The critical coupling of an exponential well

A particle in three dimensions has H = p² − λv, with ħ = 1, v = q + 2q⁴ and q = e^(−r). Enclose the coupling λ₁ above which it has a negative level.

Bounds are rounded outwards (lower ones down, upper ones up), and β is rounded up. Gaps and percentages come from the rounded numbers as printed.

The lowest state is an s wave. Let f = rψ, which vanishes at r = 0 and is bounded at zero energy. Let G invert f ↦ −f″; here Gqⁿ = (1 − qⁿ)/n². Then 1/λ₁ is the top eigenvalue of the positive Birman–Schwinger operator K = Gv. The trace of K is ∫rv dr = 9/8, so λ₁ ≥ 8/9 > 0.8888.

For f > 0 and g = Kf, −g″ = vf, so Barta's inequality and the Rayleigh quotient of g give inf f/g ≤ λ₁ ≤ ∫vfg/∫vg². Integrals use ∫qⁿ dr = 1/n.

With f = 1 − q, vf = q − q² + 2q⁴ − 2q⁵ and g = (1/200)h, where h = 159 − 200q + 50q² − 25q⁴ + 16q⁵.
  (159 − 41q + 9q² + 9q³ − 16q⁴)(f/g − 5/4) = 5/4 + 205q/4 − 45q²/4 − 45q³/4 + 20q⁴ = 20q²(q − 9/32)² + q(205/4 − 3285q/256) + 5/4 ≥ 0
  ∫vfh = 159 − 359/2 + 250/3 + 67 − 743/5 + 541/6 − 116/7 − 25/4 + 82/9 − 16/5 = 68657/1260
  ∫vh² = 25281 − 31800 + 55900/3 + 15281/2 − 26530 + 21148 − 48900/7 − 2325/2 + 10267/3 − 1860 + 3456/11 + 625/6 − 1600/13 + 256/7 = 48761485/6006
So λ₁ ≥ 5/4 = 1.25 and λ₁ ≤ 200·(68657/1260)/(48761485/6006) < 1.3424.

By the trace, K's other eigenvalues are at most 9/8 − 29256891/39271804 ≤ 0.39 = β. This f has ∫vf² = 1 − 1 + 1/3 + 1/2 − 4/5 + 1/3 = 11/30, and Temple's inequality for K gives λ₁ ≥ (∫vfg − β∫vf²)/(∫vg² − β∫vfg) = (68657/252000 − 0.39·(11/30))/(9752297/48048000 − 0.39·(68657/252000)) > 1.3384.

So 1.3384 ≤ λ₁ ≤ 1.3424, a gap of 0.30% of λ₁ itself. Numerically (uncertified) λ₁ ≈ 1.34138. On the same scale the lower bounds 0.8888, 1.2500 and 1.3384 miss it by 34%, 6.8% and 0.22%, and the upper by 0.076%.